Thermal magnetization of the spin-½ anisotropic XY antiferromagnet in a field on the alternating chain at T = 8

The infinite alternating chain has sites A and B in each cell (x). With a bare letter meaning cell 0, the bonds of type 1 are the translates of A–B; those of type 2 are the translates of A–B(−1). Each site has Pauli matrices X, Y, Z, and H is the sum of 2 XᵢXⱼ + YᵢYⱼ over bonds of type 1, 4 XᵢXⱼ + 2 YᵢYⱼ over bonds of type 2 and −Zᵢ over sites. Bound ⟨Z₁⟩, where spin 1 is on A, in any equilibrium state at temperature T = 8 that has all of H's symmetries.

Bounds are rounded outwards (lower ones down, upper ones up), unless marked "about". Gaps come from the printed numbers.

In equilibrium no local operator a can lower the free energy, which gives the energy–entropy balance ⟨a†[H,a]⟩/T ≥ ⟨a†a⟩ ln(⟨a†a⟩/⟨aa†⟩). The right side is convex, and so at least its tangent (1 + t)⟨a†a⟩ − c⟨aa†⟩ whenever c ≥ eᵗ.

Number the nearby sites 2 = B(−1), 3 = B, 4 = A(−1). Then [H, X₁] = −2iZ₁Y₃ − 4iZ₁Y₂ − 2iY₁ and [H, Z₁] = −4iY₁X₃ + 2iX₁Y₃ − 8iY₁X₂ + 4iX₁Y₂, and so on. Symmetry, with complex conjugation, reduces the averages needed below to m₁ = ⟨Z₁⟩, m₂ = ⟨X₁X₂⟩, m₃ = ⟨Y₁Y₂⟩, m₄ = ⟨Z₁Z₂⟩, m₅ = ⟨Y₁Y₃⟩, m₆ = ⟨Y₂Y₃⟩, m₇ = ⟨X₁X₃⟩, m₈ = ⟨X₂X₃⟩, m₉ = ⟨Y₁Z₂Y₃⟩, m₁₀ = ⟨X₁Z₂X₃⟩, m₁₁ = ⟨Z₁Y₂Y₃⟩ and m₁₂ = ⟨Z₁X₂X₃⟩. Each inequality is scaled to whole numbers.

For a lower bound:
a = X₂ + X₁ + iY₁Z₂ + iZ₁Y₂ has ⟨a†a⟩ = 4 + 4m₂ + 4m₃ − 4m₄, ⟨aa†⟩ = 4 + 4m₂ − 4m₃ + 4m₄ and ⟨a†[H,a]⟩ = −16 − 16m₂ − 16m₃ + 16m₄ − 8m₅ − 8m₆ − 16m₇ − 16m₈, and with t = 1/4, c = 9/7 gives −13 − 13m₂ − 85m₃ + 85m₄ − 7m₅ − 7m₆ − 14m₇ − 14m₈ ≥ 0.
a = X₁X₂ + iX₁Y₂ + iY₁X₂ − Y₁Y₂ has ⟨a†a⟩ = 4 − 8m₁ + 4m₄, ⟨aa†⟩ = 4 + 8m₁ + 4m₄ and ⟨a†[H,a]⟩ = −16 + 32m₁ − 8m₂ + 8m₃ − 16m₄ − 8m₅ − 16m₇ + 8m₉ + 16m₁₀, and with t = 1/2, c = 5/3 gives −4 + 88m₁ − 3m₂ + 3m₃ − 4m₄ − 3m₅ − 6m₇ + 3m₉ + 6m₁₀ ≥ 0.
a = −iY₂ + X₁Z₂ + iY₁ − Z₁X₂ has ⟨a†a⟩ = 4 − 4m₂ − 4m₃ − 4m₄, ⟨aa†⟩ = 4 + 4m₂ − 4m₃ + 4m₄ and ⟨a†[H,a]⟩ = 32 − 32m₂ − 32m₃ − 32m₄ − 8m₅ + 8m₆ − 16m₇ + 16m₈, and with t = 3/2, c = 9/2 gives 12 + 24m₂ − 12m₃ + 24m₄ − m₅ + m₆ − 2m₇ + 2m₈ ≥ 0.
The positive operator (1 − Z₂)(1 + Y₁Y₃) gives 1 − m₁ + m₅ − m₉ ≥ 0.
The positive operator (1 − Z₂)(1 + X₁X₃) gives 1 − m₁ + m₇ − m₁₀ ≥ 0.
Added with weights 1, 41, 4, 122, 243, these make 236 + 3243m₁ − 40m₂ − 10m₃ + 17m₄ − 12m₅ − 3m₆ − 25m₇ − 6m₈ + m₉ + 3m₁₀ ≥ 0. As no m exceeds 1 in size, m₁ ≥ −353/3243, about −0.109.

For an upper bound:
a = X₂ − iY₂ − X₁ + iY₁ has ⟨a†a⟩ = 4 + 4m₁ − 2m₂ − 2m₃, ⟨aa†⟩ = 4 − 4m₁ − 2m₂ − 2m₃ and ⟨a†[H,a]⟩ = 8 − 16m₁ − 20m₂ − 12m₃ − 24m₄ − 4m₅ − 8m₇ − 4m₁₁ − 8m₁₂, and with t = 1/2, c = 5/3 gives 10 − 88m₁ − 17m₂ − 11m₃ − 18m₄ − 3m₅ − 6m₇ − 3m₁₁ − 6m₁₂ ≥ 0.
a = X₁X₂ − iX₁Y₂ − iY₁X₂ − Y₁Y₂ has ⟨a†a⟩ = 4 + 8m₁ + 4m₄, ⟨aa†⟩ = 4 − 8m₁ + 4m₄ and ⟨a†[H,a]⟩ = 16 + 32m₁ − 8m₂ + 8m₃ + 16m₄ − 8m₅ − 16m₇ − 8m₉ − 16m₁₀, and with t = 1, c = 11/4 gives 5 − 34m₁ − m₂ + m₃ + 5m₄ − m₅ − 2m₇ − m₉ − 2m₁₀ ≥ 0.
a = −iY₂ + X₁Z₂ − iY₁ + Z₁X₂ has ⟨a†a⟩ = 4 − 4m₂ + 4m₃ + 4m₄, ⟨aa†⟩ = 4 + 4m₂ + 4m₃ − 4m₄ and ⟨a†[H,a]⟩ = 32 + 16m₁ − 32m₂ + 32m₃ + 32m₄ − 8m₅ − 8m₆ − 16m₇ + 16m₈, and with t = 3/2, c = 9/2 gives 12 + 2m₁ + 24m₂ + 12m₃ − 24m₄ − m₅ − m₆ − 2m₇ + 2m₈ ≥ 0.
The positive operator (1 + X₁X₂)(1 + Y₁Z₂Y₃) gives 1 + m₂ + m₉ + m₁₁ ≥ 0.
Stationarity, ⟨[H, X₁Y₂]⟩ = 0, gives 2m₁ + m₂ − m₃ − m₁₁ + 2m₁₂ = 0.
Added with weights 2, 12, 1, 11, 6, these make 103 − 570m₁ − 5m₂ − 4m₃ − 19m₅ − m₆ − 38m₇ + 2m₈ − m₉ − 24m₁₀ − m₁₁ ≥ 0. As no m exceeds 1 in size, m₁ ≤ 33/95, about 0.347.

Imposing this for every a on k connected sites, at 12 equally spaced t up to ±1.375, with stationarity and positive density matrices on k + 1 sites, is a semidefinite program. Gaps are relative to a 14-site cluster's uncertified 0.11.
k | shapes of k sites | unknown averages | m₁ ≥ | m₁ ≤ | gap | time
1 | 1 | 7 | −0.216 | 0.365 | 528% | 0.2 s
2 | 2 | 17 | 0.011 | 0.180 | 154% | 0.1 s
3 | 1 | 67 | 0.069 | 0.142 | 66% | 0.8 s

At k = 3, the range is [−0.793, 0.793] without the balance inequalities, [0.050, 0.253] with only the negative t, [0.057, 0.143] with only the positive t, and [0.067, 0.146] with four t up to ±1.125. Leaving out stationarity gives [0.054, 0.153]. At other temperatures, with the t spaced to suit, it is [0.028, 0.034] at T = 32, [0.050, 0.070] at T = 16, [0.048, 0.234] at T = 4 and [−0.001, 0.264] at T = 2.